Binary alloy on the hexagonal diamond lattice, with V₁, V₁′, V₂ and V₃

The infinite hexagonal diamond lattice has sites (1,0,−1), (0,0,0), (0,0,3), (1,0,4), repeated with periods (1,1,0), (−1,2,0) and (0,0,8), with metric R² = 8x² + 8xy + 8y² + z². Each site has an occupation n = 0 or 1, and H = Σ V nᵢnⱼ, counting each pair once, with couplings labelled by symmetry class. A solute atom has n = 1, and a host atom n = 0.

class | R² | example | pairs per site
1 | 9 | (1,0,−1) to (0,0,0), Δz = ±1 | 3/2
1′ | 9 | (0,0,0) to (0,0,3), Δz = ±3 | 1/2
2 | 24 | (0,0,0) to (1,1,0), Δz = 0 | 3
3 | 25 | (0,0,−5) to (0,0,0) | 1/2

Bound the least energy per site E₀ at each concentration θ from 0 to 1/2, for (V₁, V₁′, V₂, V₃) = (20, 17, 19, −5) and (20, −10, 4, 3).

With spatial averages θ = ⟨n⟩ and P = ⟨nᵢnⱼ⟩, the energy per site is E = (3/2)V₁P₁ + (1/2)V₁′P₁′ + 3V₂P₂ + (1/2)V₃P₃. An inequality that holds in every state of a small cluster can be averaged over all the cluster's symmetry images. That makes it a linear constraint on these moments in any configuration, periodic or not. Below, a, b, c, … are the values on a cluster's sites, in order, and brackets give the classes of their pairs. Coexisting domains of two structures attain the chord between their points (θ, E). Kanamori's method proves a chord to be E₀ by writing E minus the chord as a sum of nonnegative terms.

For (20, 17, 19, −5), E = 30P₁ + (17/2)P₁′ + 57P₂ − (5/2)P₃. A search of periodic cells suggests these structures, with moments (θ, P₁, P₁′, P₂, P₃):
I: the pure host; (0, 0, 0, 0, 0); E = 0
II: solute atoms only where 2x + z ≡ 0 mod 5 (20-site cell, space group C2/c); (1/5, 0, 0, 0, 1/5); E = −1/2
III: solute atoms only at (0,2,−1), (0,0,0), (1,1,3), (1,3,4), with periods (0,0,8), (2,2,0), (−2,4,0) (16-site cell, space group Cmce); (1/4, 0, 0, 0, 0); E = 0
IV: solute atoms only where 2x + 2y + z ≡ 0, 1 mod 6 (12-site cell, space group C2/c); (1/3, 1/9, 0, 0, 1/3); E = 5/2
V: solute atoms only where 2x + z ≡ 0, 1 mod 5 (20-site cell, space group C2/c); (2/5, 2/15, 0, 1/15, 2/5); E = 34/5
VI: solute atoms only where x − y + 3z ≡ 0, 1 mod 6 (8-site cell, space group Pnnm); (1/2, 1/6, 0, 1/6, 0); E = 29/2

On the pair a (0,0,−5), b (0,0,0) [in class 3], L₁ = ⟨a(1−b)⟩ = θ − P₃ ≥ 0.
Chord I–II is exact, as E + (5/2)θ = (5/2)L₁ + 30P₁ + (17/2)P₁′ + 57P₂ ≥ 0.
On the centred tetrahedron a (1,0,−4), b (1,0,−1), c (2,−1,0), d (0,0,0), e (1,1,0) [bc, bd, be in class 1; ab in 1′; cd, ce, de in 2; ac, ad, ae in a further class 2′, with R² = 24], the integer N = a+b+c+d+e has ⟨N⟩ = 5θ and ⟨N²⟩ = 5θ + 6P₁ + 2P₁′ + 6P₂ + 6P₂′, so (N−1)(N−2) ≥ 0 gives 1 − 5θ + 3P₁ + P₁′ + 3P₂ + 3P₂′ ≥ 0. On a (1,0,−1), b (2,−1,0), c (0,0,0), d (1,1,0), e (1,0,4) [ab, ac, ad in 1; bc, bd, cd in 2; be, ce, de in 2′; ae in 3], N = a+b+c+d−e has ⟨N⟩ = 3θ and ⟨N²⟩ = 5θ + 6P₁ + 6P₂ − 2P₃ − 6P₂′, so N(N−1) ≥ 0 gives θ + 3P₁ + 3P₂ − P₃ − 3P₂′ ≥ 0. Adding these two cancels P₂′ and leaves L₂ = 1 − 4θ + 6P₁ + P₁′ + 6P₂ − P₃ ≥ 0.
Chord II–III is exact, as E − (10θ − 5/2) = (5/2)L₂ + 15P₁ + 6P₁′ + 42P₂ ≥ 0.
On the tetrahedron a (1,0,−1), b (2,−1,0), c (0,0,0), d (1,1,0) [ab, ac, ad in 1; bc, bd, cd in 2], N = a+b+c+d has ⟨N⟩ = 4θ and ⟨N²⟩ = 4θ + 6P₁ + 6P₂, so (N−1)(N−2) ≥ 0 gives L₃ = 1 − 4θ + 3P₁ + 3P₂ ≥ 0.
Chord III–IV is exact, as E − (30θ − 15/2) = (5/2)L₂ + 5L₃ + 6P₁′ + 27P₂ ≥ 0.
On (2,−1,0), (0,0,0), (1,1,0) [all pairs in class 2], (a+b+c−1)(a+b+c−2) ≥ 0 gives L₄ = 1 − 3θ + 3P₂ ≥ 0.
Chord IV–V is exact, as E − ((129/2)θ − 19) = (5/2)L₁ + 10L₃ + 9L₄ + (17/2)P₁′ ≥ 0.
On the centred tetrahedron a (1,0,−4), b (1,0,−1), c (2,−1,0), d (0,0,0), e (1,1,0) [bc, bd, be in 1; ab in 1′; cd, ce, de in 2; ac, ad, ae in 2′], N = a+b+c+d+e has ⟨N⟩ = 5θ and ⟨N²⟩ = 5θ + 6P₁ + 2P₁′ + 6P₂ + 6P₂′, so (N−2)(N−3) ≥ 0 gives 3 − 10θ + 3P₁ + P₁′ + 3P₂ + 3P₂′ ≥ 0. On a (1,0,−1), b (2,−1,0), c (0,0,0), d (1,1,0), e (1,0,4) [ab, ac, ad in 1; bc, bd, cd in 2; be, ce, de in 2′; ae in 3], N = a+b+c+d−e has ⟨N⟩ = 3θ and ⟨N²⟩ = 5θ + 6P₁ + 6P₂ − 2P₃ − 6P₂′, so (N−1)(N−2) ≥ 0 gives 1 − 2θ + 3P₁ + 3P₂ − P₃ − 3P₂′ ≥ 0. Adding these two cancels P₂′ and leaves L₅ = 4 − 12θ + 6P₁ + P₁′ + 6P₂ − P₃ ≥ 0.
Chord V–VI is exact, as E − (77θ − 24) = 5L₃ + 9L₄ + (5/2)L₅ + 6P₁′ ≥ 0.

The formation energies E − 93θ are −191/10 (II), −93/4 (III), −57/2 (IV), −152/5 (V) and −32 (VI). A linear program at fixed θ also bounds E₀, starting from the range that the one-site moment leaves each term alone (Fréchet's inequalities). The table gives its bound at the θ of II, III, IV, V and VI as larger clusters are admitted, and the worst gap there, relative to the 35/4 by which VI beats a random arrangement with the same θ, which has E = 93/4.

θ | 1/5 | 1/4 | 1/3 | 2/5 | 1/2 | gap
each term alone (Fréchet) | −1/2 | −5/8 | −5/6 | −1 | −5/4 | 180%
plus L on ≤ 3 sites | −1/2 | −5/8 | −5/6 | 14/5 | 33/4 | 71%
plus L on ≤ 4 sites | −1/2 | −5/8 | 5/2 | 34/5 | 53/4 | 14%
plus L on ≤ 5 sites | −1/2 | 0 | 5/2 | 34/5 | 29/2 | 0

For (20, −10, 4, 3), E = 30P₁ − 5P₁′ + 12P₂ + (3/2)P₃. The candidates are:
I: θ = 0, E = 0
VII: solute atoms only where 2x + z ≡ 0, 3 mod 10 (20-site cell, space group C2/c); (1/5, 0, 1/5, 0, 0); E = −1
VIII: solute atoms only at (0,2,−1), (0,0,0), (0,0,3), (0,2,4), with periods (0,0,8), (2,2,0), (−2,4,0) (16-site cell, space group P6₃/mmc); (1/4, 0, 1/4, 0, 1/4); E = −7/8
IX: solute atoms only where 2x − 5y ≡ 0, 3, 11, 14, 15, 23 mod 24 (32-site cell, space group Cmcm); (3/8, 0, 3/8, 1/6, 3/8); E = 11/16
X: solute atoms only at (7,0,−1), (−4,1,−1), (8,1,−1), (0,2,−1), (1,6,−1), (0,8,−1), (2,−1,0), (0,0,0), (3,0,0), (4,1,0), (2,2,0), (1,4,0), (2,−1,3), (0,0,3), (3,0,3), (4,1,3), (2,2,3), (1,4,3), (7,0,4), (−4,1,4), (8,1,4), (0,2,4), (1,6,4), (0,8,4), with periods (0,0,8), (3,3,0), (−6,9,0) (60-site cell, space group Cmcm); (2/5, 0, 2/5, 2/9, 2/5); E = 19/15
XI: solute atoms only at (−2,−3,−1), (4,−3,−1), (5,−2,−1), (−3,−1,−1), (5,1,−1), (3,2,−1), (1,3,−1), (4,3,−1), (−1,4,−1), (2,4,−1), (−3,5,−1), (3,5,−1), (0,−3,0), (1,−2,0), (−1,−1,0), (2,−1,0), (0,0,0), (3,0,0), (−2,1,0), (1,1,0), (−1,2,0), (−3,3,0), (0,−3,3), (1,−2,3), (−1,−1,3), (2,−1,3), (0,0,3), (3,0,3), (−2,1,3), (1,1,3), (−1,2,3), (−3,3,3), (−2,−3,4), (4,−3,4), (5,−2,4), (−3,−1,4), (5,1,4), (3,2,4), (1,3,4), (4,3,4), (−1,4,4), (2,4,4), (−3,5,4), (3,5,4), with periods (0,0,8), (9,0,0), (0,9,0) (108-site cell, space group P-62m); (11/27, 0, 11/27, 13/54, 11/27); E = 79/54
XII: solute atoms only where x − y ≡ 1 mod 3 (4-site cell, space group P-6m2); (1/2, 0, 1/2, 1/2, 1/2); E = 17/4

On (0,0,0), (0,0,3) [in class 1′], L₆ = ⟨b(1−a)⟩ = θ − P₁′ ≥ 0.
Chord I–VII is exact, as E + 5θ = 5L₆ + 30P₁ + 12P₂ + (3/2)P₃ ≥ 0.
On (1,0,−1), (0,0,0), (0,0,3) [ab in 1; bc in 1′; ac in 2′], (a+b−c)(a+b−c−1) ≥ 0 gives θ + P₁ − P₁′ − P₂′ ≥ 0. On a (1,0,−1), b (2,−1,0), c (0,0,0), d (1,1,0), e (1,0,4) [ab, ac, ad in 1; bc, bd, cd in 2; be, ce, de in 2′; ae in 3], N = a+b+c+d+e has ⟨N⟩ = 5θ and ⟨N²⟩ = 5θ + 6P₁ + 6P₂ + 2P₃ + 6P₂′, so (N−1)(N−2) ≥ 0 gives 1 − 5θ + 3P₁ + 3P₂ + P₃ + 3P₂′ ≥ 0. Adding these two with weights 3 and 1 cancels P₂′ and leaves L₇ = 1 − 2θ + 6P₁ − 3P₁′ + 3P₂ + P₃ ≥ 0.
Chord VII–VIII is exact, as E − ((5/2)θ − 3/2) = (1/2)L₆ + (3/2)L₇ + 21P₁ + (15/2)P₂ ≥ 0.
Chord VIII–IX is exact, as E − ((25/2)θ − 4) = (1/6)L₁ + (7/3)L₃ + (5/3)L₇ + 13P₁ ≥ 0.
On a (1,0,−1), b (−1,1,−1), c (2,1,−1), d (0,2,−1), e (2,−1,0), f (0,0,0), g (3,0,0), k (1,1,0), l (−1,2,0), m (2,2,0), o (0,3,0), add these lines, whose means follow the arrows:
  −(e + o) − 2(g + m) − 4(b + c + f + l) − 5(a + d) − 8k → −40θ
  4(af + cg + ck + cm + dl) + 3(ae + ak + dk + do) + 2(bf + bl) → 36P₁
  2(ab + bd + ef + fk + gk + gm + kl + km + lo) + ac + cd + ek + ko − 2(eg + mo) → 18P₂
  2bk − (ce + co) → 0, in a further class 4′, with R² = 33
Over 2¹¹ states the least sum is −12, so L₈ = 6 − 20θ + 18P₁ + 9P₂ ≥ 0.
On a (1,0,−4), b (2,1,−4), c (0,2,−4), d (1,0,−1), e (2,1,−1), f (0,2,−1), g (2,−1,0), k (0,0,0), l (3,0,0), m (1,1,0), o (−1,2,0), p (2,2,0), r (0,3,0), s (1,1,3), t (1,0,4), u (2,1,4), v (0,2,4), add:
  a + b + c − (g + k + l + o + p + r + t + u + v) − 3(d + e + f) → −15θ
  4(dm + em + fm) + 2(dg + dk + el + ep + fo + fr + st + su + sv) → 30P₁
  −(ad + be + cf) − 5ms → −8P₁′
  de + df + ef + gk + gm + km + lm + lp + mo + mp + mr + or − (gl + ko + pr) → 9P₂
  dt + eu + fv → 3P₃
  gt + kt + lu + ov + pu + rv − (am + bm + cm + mt + mu + mv) → 0, in class 2′
Over 2¹⁷ states the least sum is −6, so L₉ = 6 − 15θ + 30P₁ − 8P₁′ + 9P₂ + 3P₃ ≥ 0.
Chord IX–X is exact, as E − ((139/6)θ − 8) = L₆ + (5/6)L₈ + (1/2)L₉ ≥ 0.
On (1,0,−1), (0,0,0), (1,1,0) [ab, ac in 1; bc in 2], (a+b+c−1)(a+b+c−2) ≥ 0 gives L₁₀ = 1 − 3θ + 2P₁ + P₂ ≥ 0.
Chord X–XI is not proved: E − ((53/2)θ − 66/7) = L₆ + (5/14)L₈ + (1/2)L₉ + (30/7)L₁₀ ≥ 0 falls 2/21 short.
On a (1,0,−1), b (0,0,0), c (1,1,0), d (0,0,3), e (1,0,4), add:
  b − (a + c + e) → −2θ
  2de + ab + ac → 4P₁
  −2bd → −2P₁′
  bc → P₂
  ae → P₃
  ce − be → 0, in class 2′
Over 2⁵ states the least sum is −1, so L₁₁ = 1 − 2θ + 4P₁ − 2P₁′ + P₂ + P₃ ≥ 0.
Chord XI–XII is not proved: E − ((301/10)θ − 384/35) = L₁ + (12/35)L₈ + (449/70)L₁₀ + (5/2)L₁₁ + P₁ ≥ 0 falls 6/35 short, at moments (3/7, 0, 3/7, 2/7, 3/7) for which no structure was found.
The formation energies E − (77/2)θ are −87/10 (VII), −21/2 (VIII), −55/4 (IX), −212/15 (X), −128/9 (XI) and −15 (XII). At θ = 1/2 the linear program's bound, with Fréchet's inequalities always kept, drops from 17/4 to 67/18 without L₁₀ and 4 without L₁₁. No other single L matters there.

The searches whose results were kept took 2 s.